The spinless Salpeter equation for two quarks of mass 0.25 GeV in the Cornell potential

In the continuum in three dimensions (ħ = c = 1, r in GeV⁻¹), H = 2√(p² + 0.0625) + V(r), with V = −0.6/r + 0.2r. Bound the lowest level E for ℓ = 0, 1 and 3. Gaps are relative to the kinetic energy, without the rest mass.

Bounds are rounded outwards (lower ones down, upper ones up); bounds from φ may have an extra margin. Gaps and other percentages come from the printed numbers.

Two local substitutes for the root give lower bounds. One is Herbst's inequality, which in the sector ℓ is |p| ≥ C/r with C = 2Γ(ℓ/2 + 1)²/Γ(ℓ/2 + ½)². It's applied after √(p² + 0.0625) ≥ s|p| + 0.25√(1 − s²) for any s in [0, 1]. The other uses that the square root is operator monotone: for any φ(r), 0.0625 + p² ≥ M = 0.0625 + φ′ + (2ℓ + 2)φ/r − φ², so H ≥ V + 2√M if M ≥ 0. From above, the root lies below each tangent (0.0625 + p² + μ²)/(2μ), which gives a Schrödinger operator, and Ritz's method can take it exactly in momentum space. All bounds are proved in interval arithmetic. Brackets show the gap to the best bound on the other side.

For ℓ = 0, where the kinetic energy is about 0.623 (uncertified):
- With C = 2/π and s = 0.86, V + 1.72C/r ≥ 0.6292, with its minimum at r ≈ 1.6, and the mass adds about 0.2551, so E ≥ 0.884 (67%).
- φ = 0.5/r gives M = 0.25/r² + 0.0625 and E ≥ 0.711 (94%), tightest at r ≈ 1.2.
- φ = 0.33/r + 0.19r e^(−0.2r) gives M = 0.2211/r² + 0.0625 + 0.4446e^(−0.2r) − 0.038r e^(−0.2r) − 0.0361r²e^(−0.4r) and E ≥ 1.134 (27%), tightest at r ≈ 0.84.
- φ = 0.1/r + 0.18r e^(−0.2r) + 0.457/(2 + r) gives M = 0.09/r² + 0.0625 + 0.504e^(−0.2r) − 0.036r e^(−0.2r) + 0.8226/(r(2 + r)) − 0.0324r²e^(−0.4r) − 0.16452r e^(−0.2r)/(2 + r) − 0.665849/(2 + r)² and E ≥ 1.235 (10%), tightest at r ≈ 1.5.
- The best φ solves a Klein–Gordon problem: a validated node count shows 0.0625 + p² ≥ max(1.247 − V, 0)²/4, so E ≥ 1.247 (8.4%).
- The nonrelativistic tangent μ = 0.25 adds 0.5 to the level of p²/0.25 + V, at most 1.0760, so E ≤ 1.576 (53%).
- The tangent μ = 0.55 adds about 0.6636 to the level of p²/0.55 + V, at most 0.7159, so E ≤ 1.380 (21%).
- The radial function e^(−0.58r) has ⟨V⟩ = 1227/7250 ≈ 0.1692 and ⟨p²⟩ = 0.3364, so Jensen's inequality would put its kinetic term below 1.2632. Its momentum density, ∝ p²/(p² + 0.3364)⁴, gives about 1.1330, so E ≤ 1.303 (9.0%).
- Polynomials of 4, 6 and 8 terms times e^(−1.2r) give E ≤ 1.30242, 1.29977 and 1.29955 (1.1 s).
So 1.247 ≤ E ≤ 1.29955, a gap of 8.4%. The last Ritz step gained 0.42% of that.

For ℓ = 1, where the kinetic energy is about 0.717 (uncertified):
- With C = π/2 and s = 0.89, V + 1.78C/r ≥ 1.3254, with its minimum at r ≈ 3.3, and the mass adds about 0.2280, so E ≥ 1.553 (42%).
- φ = 1.5/r gives M = 2.25/r² + 0.0625 and E ≥ 1.514 (48%), tightest at r ≈ 3.2.
- φ = 0.09/r + 0.25r e^(−0.2r) gives M = 0.2619/r² + 0.0625 + 1.205e^(−0.2r) − 0.05r e^(−0.2r) − 0.0625r²e^(−0.4r) and E ≥ 1.795 (8.7%), tightest at r ≈ 4.3.
- φ = 0.15/r + 0.16r e^(−0.2r) + 4.78r/(100 + r²) gives M = 0.4275/r² + 0.0625 + 0.752e^(−0.2r) − 0.032r e^(−0.2r) − 0.0256r²e^(−0.4r) + 22.466/(100 + r²) − 1.5296r²e^(−0.2r)/(100 + r²) − 32.4084r²/(100 + r²)² and E ≥ 1.828 (4.1%), tightest at r ≈ 1.6 and 4.3.
- The best φ gives E ≥ 1.838 (2.7%).
- The nonrelativistic tangent μ = 0.25 adds 0.5 to the level of p²/0.25 + V, at most 1.7096, so E ≤ 2.210 (52%).
- The tangent μ = 0.61 adds about 0.7125 to the level of p²/0.61 + V, at most 1.1980, so E ≤ 1.911 (10%).
- The radial function r e^(−0.61r) has ⟨V⟩ = 38837/61000 ≈ 0.6367 and ⟨p²⟩ = 0.3721, so Jensen's inequality would put its kinetic term below 1.3185. Its momentum density, ∝ p⁴/(p² + 0.3721)⁶, gives about 1.2295, so E ≤ 1.867 (4.0%).
- Polynomials of 4, 6 and 8 terms times r e^(−r) give E ≤ 1.85774, 1.85769 and 1.85769 (1.2 s).
So 1.838 ≤ E ≤ 1.85769, a gap of 2.7%. The last Ritz step gained under 0.1% of that.

For ℓ = 3, where the kinetic energy is about 0.992 (uncertified):
- With C = 9π/8 and s = 0.94, V + 1.88C/r ≥ 2.1989, with its minimum at r ≈ 5.5, and the mass adds about 0.1706, so E ≥ 2.369 (22%).
- φ = 4/r gives M = 12/r² + 0.0625 and E ≥ 2.345 (25%), tightest at r ≈ 5.4.
- φ = 0.5/r + 0.165r e^(−0.1r) gives M = 3.25/r² + 0.0625 + 1.32e^(−0.1r) − 0.0165r e^(−0.1r) − 0.027225r²e^(−0.2r) and E ≥ 2.544 (4.7%), tightest at r ≈ 5.0.
- φ = 0.09/r + 0.234r e^(−0.1r) − 0.0286r e^(−0.05r) gives M = 0.6219/r² + 0.0625 − 0.252252e^(−0.05r) + 0.00143r e^(−0.05r) + 2.06388e^(−0.1r) − 0.0234r e^(−0.1r) − 0.00081796r²e^(−0.1r) + 0.0133848r²e^(−0.15r) − 0.054756r²e^(−0.2r) and E ≥ 2.570 (2.1%), tightest at r ≈ 1.5 and 6.3.
- The best φ gives E ≥ 2.5821 (0.84%).
- The nonrelativistic tangent μ = 0.25 adds 0.5 to the level of p²/0.25 + V, at most 2.67114, so E ≤ 3.1712 (59%).
- The tangent μ = 0.75 adds about 0.833333 to the level of p²/0.75 + V, at most 1.798169, so E ≤ 2.6316 (5.0%).
- The radial function r³ e^(−0.74r) has ⟨V⟩ = 40893/37000 ≈ 1.10522 and ⟨p²⟩ = 0.5476, so Jensen's inequality would put its kinetic term below 1.56218. Its momentum density, ∝ p⁸/(p² + 0.5476)¹⁰, gives about 1.49518, so E ≤ 2.6004 (1.8%).
- Polynomials of 4, 6 and 8 terms times r³ e^(−1.2r) give E ≤ 2.590555, 2.590394 and 2.590386 (1.3 s).
So 2.5821 ≤ E ≤ 2.590386, a gap of 0.84%. The last Ritz step gained under 0.1% of that.

The step from ℓ = 0 to ℓ = 1 is therefore between 0.538 and 0.611 GeV.